Which solvable potential comes closest to a Green–Sellin–Zachor potential?

In the continuum in three dimensions, H = −½∇² + V(r) in atomic units, with V(r) = −(1 + 5/(1 + 1.5(e^(2r) − 1)))/r. With n radial nodes, bound the levels (n = 0, ℓ = 0), (n = 1, ℓ = 0), (n = 0, ℓ = 2) and (n = 2, ℓ = 0) by pointwise comparison with solvable potentials. Errors, in brackets, are relative to the binding energy.

Bounds are rounded outwards (lower ones down, upper ones up). Errors and the gap come from the printed numbers.

Let U be V plus the centrifugal term. If U − W ≥ c everywhere, min–max puts each level above c plus W's level, and U − W ≤ c puts it below. Each c is proved in interval arithmetic, for rounded parameters. Only some of the forms tried are listed. On each side the last is the best, leaving aside any that barely improves on a simpler one. Errors are measured from the middle of the node count's interval.

For n = 0, ℓ = 0, U = −(1 + 5/(1 + 1.5(e^(2r) − 1)))/r, and a validated node count gives −7.990 < E < −7.989.
- The Kratzer form, W = ½[s(s − 1)/r² − b/r], has the level ½[−b²/(2n + 2s)²]. With s = 0.86 and b = 8.44: W = −0.0602/r² − 4.22/r and U − W ≥ −0.019, tightest at r ≈ 0.073 and ∞. Adding ½[−(8.44/1.72)²] ≈ −12.039 gives E ≥ −12.06 (51%).
- The Eckart form, W = ½[s(s − 1)α²/sinh²(αr) − bα coth(αr)], has the level ½[−b²/(2n + 2s)² − α²(n + s)²] if b > 2α(n + s)². With α = 2.5, s = 0.99 and b = 11.6: W = −0.0309375/sinh²(2.5r) − 14.5 coth(2.5r) and U − W ≥ 12.074, tightest at r ≈ 0.27. Adding ½[−(11.6/1.98)² − 2.475²] ≈ −20.2243 gives E ≥ −8.16 (2.1%).
- Coulomb, with s = 1 and b = 10.9: W = −5.45/r and U − W ≤ 7.888, tightest at r ≈ 0.18. Adding ½[−(10.9/2)²] ≈ −14.851 gives E ≤ −6.96 (13%).
- Eckart, with α = 1.8, s = 1 and b = 11.4: W = −10.26 coth(1.8r) and U − W ≤ 10.396, tightest at r ≈ 0.16. Adding ½[−(11.4/2)² − 1.8²] ≈ −17.865 gives E ≤ −7.46 (6.6%).
- From above, the search found no gain from moving s away from 1 in the Coulomb form.
The gap is 8.8%. This is how far the two best curves lie from U:
r | 0.052 | 0.12 | 0.25 | 0.46 | 0.75
probability inside r | 2% | 14% | 50% | 85% | 98%
Eckart, below | 0.10 | 0.08 | 0.004 | 0.17 | 0.72
Eckart, above | 2.27 | 0.11 | 0.21 | 0.80 | 1.06

For n = 1, ℓ = 0, U = −(1 + 5/(1 + 1.5(e^(2r) − 1)))/r, and a validated node count gives −0.3516 < E < −0.3515.
- Eckart, with α = 1.2, s = 0.93 and b = 9.99: W = −0.046872/sinh²(1.2r) − 5.994 coth(1.2r) and U − W ≥ 5.5489, tightest at r ≈ 1.7. Adding ½[−(9.99/3.86)² − 2.316²] ≈ −6.0310 gives E ≥ −0.483 (37%).
- Coulomb, with s = 1 and b = 2.02: W = −1.01/r and U − W ≤ 0.0023, tightest at r ≈ 4.0. Adding ½[−(2.02/4)²] ≈ −0.1275 gives E ≤ −0.125 (64%).

For n = 0, ℓ = 2, U = −(1 + 5/(1 + 1.5(e^(2r) − 1)))/r + 3/r², and a validated node count gives −0.0556548 < E < −0.0556547.
- Kratzer, with s = 2.66 and b = 1.63: W = 2.2078/r² − 0.815/r and U − W ≥ −0.01081, tightest at r ≈ 8.6. Adding ½[−(1.63/5.32)²] ≈ −0.04694 gives E ≥ −0.0578 (3.9%).
- The Pöschl–Teller form, W = ½[α²s(s − 1)/sinh²(αr) − α²b(b + 1) sech²(αr)], has the level ½[−α²(b − s − 2n)²] if b > s + 2n. With α = 0.11, s = 1.96 and b = 3.51: W = 0.01138368/sinh²(0.11r) − 0.095772105 sech²(0.11r) and U − W ≥ −0.04249, tightest at r ≈ 5.4 and 13. Adding ½[−(0.11·1.55)²] ≈ −0.01454 gives E ≥ −0.0571 (2.6%).
- The oscillator form, W = ½[s(s − 1)/r² + b²r²], has the level ½[b(4n + 2s + 1)]. With s = 3 and b = 0.023: W = 3/r² + 0.0002645r² and U − W ≤ −0.12131, tightest at r ≈ 12. Adding ½[0.023·7] ≈ 0.08050 gives E ≤ −0.0408 (27%).
- Pöschl–Teller, with α = 0.078, s = 3 and b = 6.88: W = 0.018252/sinh²(0.078r) − 0.1649202048 sech²(0.078r) and U − W ≤ 0.00009, tightest at r ≈ 10 and ∞. Adding ½[−(0.078·3.88)²] ≈ −0.04580 gives E ≤ −0.0457 (18%).
- Coulomb, with s = 3 and b = 2: W = 3/r² − 1/r and U − W ≤ 0, tightest at r = ∞. Adding ½[−(2/6)²] ≈ −0.0555556 gives E ≤ −0.055555 (0.18%).

For n = 2, ℓ = 0, U = −(1 + 5/(1 + 1.5(e^(2r) − 1)))/r, and a validated node count gives −0.1014 < E < −0.1013.
- Eckart, with α = 0.48, s = 0.81 and b = 8.33: W = −0.01772928/sinh²(0.48r) − 1.9992 coth(0.48r) and U − W ≥ 1.8063, tightest at r ≈ 0.094. Adding ½[−(8.33/5.62)² − 1.3488²] ≈ −2.0081 gives E ≥ −0.202 (99%).
- Coulomb, with s = 1 and b = 2: W = −1/r and U − W ≤ 0, tightest at r = ∞. Adding ½[−(2/6)²] ≈ −0.0556 gives E ≤ −0.055 (46%).

By these comparisons, the step from (n = 2, ℓ = 0) up to (n = 0, ℓ = 2) is between −0.01 and 0.15, which leaves their order open.